Three-spin clusters in a Heisenberg magnet on a graph of seven sites and seven bonds

Site i has spin sᵢ and spin vector Sᵢ (ħ = 1). Enclose the lowest eigenvalue E₀ of
  (a) H = 3S₁·S₂ + 3S₁·S₃ + 2S₂·S₄ + 2S₃·S₄ + 2S₄·S₅ + 3S₅·S₆ + S₆·S₇, with all spins 1/2
  (b) H = S₁·S₂ + S₁·S₃ + S₂·S₄ + S₃·S₄ + 2S₄·S₅ + S₅·S₆ + S₆·S₇, with all spins 1/2
  (c) H = 4S₁·S₂ + 4S₁·S₃ + 5S₂·S₄ + 5S₃·S₄ + 4S₄·S₅ + 2S₅·S₆ + 4S₆·S₇, with all spins 1/2

Bounds are rounded outwards (lower ones down, upper ones up). Percentages come from the rounded numbers as printed.

(a) Giving each term its own lowest eigenvalue, E₀ ≥ −12. On the doublets of three spins ½, the swaps 2Sᵢ·Sⱼ + ½ act as reflections in mirrors 60° apart. So a cluster with couplings u, v, w has the levels −(u + v + w)/4 ± R/2, with R² = u² + v² + w² − uv − uw − vw, and a quartet at (u + v + w)/4. Split H into these parts:
  3S₁·S₂ + 3S₁·S₃ has R² = 9 + 9 − 9 = 9, minimum −3
  2S₂·S₄ + 2S₃·S₄ has R² = 4 + 4 − 4 = 4, minimum −2
  2S₄·S₅ + 2S₅·S₆ has R² = 4, minimum −2
  S₅·S₆ + S₆·S₇ has R² = 1 + 1 − 1 = 1, minimum −1
The shared terms add up: 2 + 1 = 3 for S₅·S₆. So E₀ ≥ −8.

For an upper bound, take 3a + 3b − c, where a = (1,2)(3,4)(5,6), b = (1,3)(2,4)(5,6), c = (1,2)(3,6)(4,5) are products of singlets (↑↓ − ↓↑)/√2, with the free spin up. Between two of them, Sᵢ·Sⱼ is −3/4 or 3/4 times the overlap if their bonds link i to j in an odd or even number of steps, and otherwise 0. So
  ⟨a|H|a⟩ = (3/4)(−3 − 2 − 3) = −6
  ⟨a|b⟩ = 1/2, ⟨a|H|b⟩ = (3/8)(−3 − 3 − 2 − 2 − 3) = −39/8
  ⟨a|c⟩ = −1/2, ⟨a|H|c⟩ = (−3/8)(−3 − 2 − 2 − 3) = 15/4
  ⟨b|H|b⟩ = (3/4)(−3 − 2 − 3) = −6
  ⟨b|c⟩ = −1/4, ⟨b|H|c⟩ = (−3/16)(−3 − 3 − 2 − 2 − 2 − 3) = 45/16
  ⟨c|H|c⟩ = (3/4)(−3 − 2) = −15/4
and ⟨H⟩ = [9·(−6) + 18·(−39/8) − 6·(15/4) + 9·(−6) − 6·(45/16) − 15/4]/[9 + 18·(1/2) − 6·(−1/2) + 9 − 6·(−1/4) + 1] = −7.35.

Hence −8 ≤ E₀ ≤ −7.35, a gap of 8.8% of the trial energy's depth below the spectrum's mean (at 0). Numerically (uncertified) E₀ ≈ −7.4931, so the lower bound has 78% of the slack.

(b) Term by term, E₀ ≥ −6. Split H into these parts:
  S₁·S₂ + S₁·S₃ has R² = 1, minimum −1
  S₂·S₄ + S₄·S₅ has R² = 1, minimum −1
  S₃·S₄ + S₄·S₅ has R² = 1, minimum −1
  S₅·S₆ + S₆·S₇ has R² = 1, minimum −1
Here 1 + 1 = 2 for S₄·S₅. So E₀ ≥ −4.

For an upper bound, take 3a + 5b − 3c − 2d, where a = (1,2)(4,5)(6,7), b = (1,3)(4,5)(6,7), c = (1,2)(3,4)(6,7), d = (1,5)(2,4)(6,7). So
  ⟨a|H|a⟩ = (3/4)(−1 − 2 − 1) = −3
  ⟨a|b⟩ = 1/2, ⟨a|H|b⟩ = (3/8)(−1 − 1 − 2 − 1) = −15/8
  ⟨a|c⟩ = −1/2, ⟨a|H|c⟩ = (−3/8)(−1 − 1 − 2 − 1) = 15/8
  ⟨a|d⟩ = −1/2, ⟨a|H|d⟩ = (−3/8)(−1 − 1 − 2 − 1) = 15/8
  ⟨b|H|b⟩ = (3/4)(−1 − 2 − 1) = −3
  ⟨b|c⟩ = −1/4, ⟨b|H|c⟩ = (−3/16)(−1 − 1 − 1 − 1 − 2 − 1) = 21/16
  ⟨b|d⟩ = −1/4, ⟨b|H|d⟩ = (−3/16)(−1 − 1 − 1 − 1 − 2 − 1) = 21/16
  ⟨c|H|c⟩ = (3/4)(−1 − 1 − 1) = −9/4
  ⟨c|d⟩ = 1/4, ⟨c|H|d⟩ = (3/16)(−1 − 1 − 1 − 1 − 2 − 1) = −21/16
  ⟨d|H|d⟩ = (3/4)(−1 − 1) = −3/2
and ⟨H⟩ = [9·(−3) + 30·(−15/8) − 18·(15/8) − 12·(15/8) + 25·(−3) − 30·(21/16) − 20·(21/16) + 9·(−9/4) + 12·(−21/16) + 4·(−3/2)]/[9 + 30·(1/2) − 18·(−1/2) − 12·(−1/2) + 25 − 30·(−1/4) − 20·(−1/4) + 9 + 12·(1/4) + 4] = −2577/740 ≤ −3.4824.

Hence −4 ≤ E₀ ≤ −3.4824, a gap of 15% of the trial energy's depth below the spectrum's mean (at 0). Numerically E₀ ≈ −3.6064, so the lower bound has 76% of the slack.

(c) Term by term, E₀ ≥ −21. Split H into these parts:
  4S₁·S₂ + 4S₁·S₃ has R² = 16 + 16 − 16 = 16, minimum −4
  3S₂·S₄ + 3S₃·S₄ has R² = 9 + 9 − 9 = 9, minimum −3
  2S₂·S₄ + 2S₄·S₅ has R² = 4 + 4 − 4 = 4, minimum −2
  2S₃·S₄ + 2S₄·S₅ has R² = 4, minimum −2
  2S₅·S₆ + 4S₆·S₇ has R² = 4 + 16 − 8 = 12, minimum −3/2 − √3
Here 3 + 2 = 5 for S₂·S₄, S₃·S₄; 2 + 2 = 4 for S₄·S₅. So E₀ ≥ −25/2 − √3 ≥ −14.2321.

For an upper bound, take −4a + 5b − 2c + d, where a = (1,2)(4,5)(6,7), b = (1,3)(2,4)(6,7), c = (1,5)(2,3)(6,7), d = (1,4)(3,5)(6,7). So
  ⟨a|H|a⟩ = (3/4)(−4 − 4 − 4) = −9
  ⟨a|b⟩ = −1/4, ⟨a|H|b⟩ = (−3/16)(−4 − 4 − 5 − 5 − 4 − 4) = 39/8
  ⟨a|c⟩ = −1/4, ⟨a|H|c⟩ = (−3/16)(−4 + 4 − 5 + 5 − 4 − 4) = 3/2
  ⟨a|d⟩ = 1/4, ⟨a|H|d⟩ = (3/16)(−4 − 4 + 5 + 5 − 4 − 4) = −9/8
  ⟨b|H|b⟩ = (3/4)(−4 − 5 − 4) = −39/4
  ⟨b|c⟩ = 1/4, ⟨b|H|c⟩ = (3/16)(4 − 4 − 5 + 5 + 4 − 4) = 0
  ⟨b|d⟩ = −1/4, ⟨b|H|d⟩ = (−3/16)(4 − 4 − 5 + 5 − 4 − 4) = 3/2
  ⟨c|H|c⟩ = (3/4)(−4) = −3
  ⟨c|d⟩ = −1/4, ⟨c|H|d⟩ = (−3/16)(−4 + 4 + 5 − 5 + 4 − 4) = 0
  ⟨d|H|d⟩ = (3/4)(−4) = −3
and ⟨H⟩ = [16·(−9) − 40·(39/8) + 16·(3/2) − 8·(−9/8) + 25·(−39/4) + 10·(3/2) + 4·(−3) − 3]/[16 − 40·(−1/4) + 16·(−1/4) − 8·(1/4) + 25 − 20·(1/4) + 10·(−1/4) + 4 − 4·(−1/4) + 1] = −733/58 ≤ −12.6379.

Hence −14.2321 ≤ E₀ ≤ −12.6379, a gap of 13% of the trial energy's depth below the spectrum's mean (at 0). Numerically E₀ ≈ −12.8313, so the lower bound has 88% of the slack.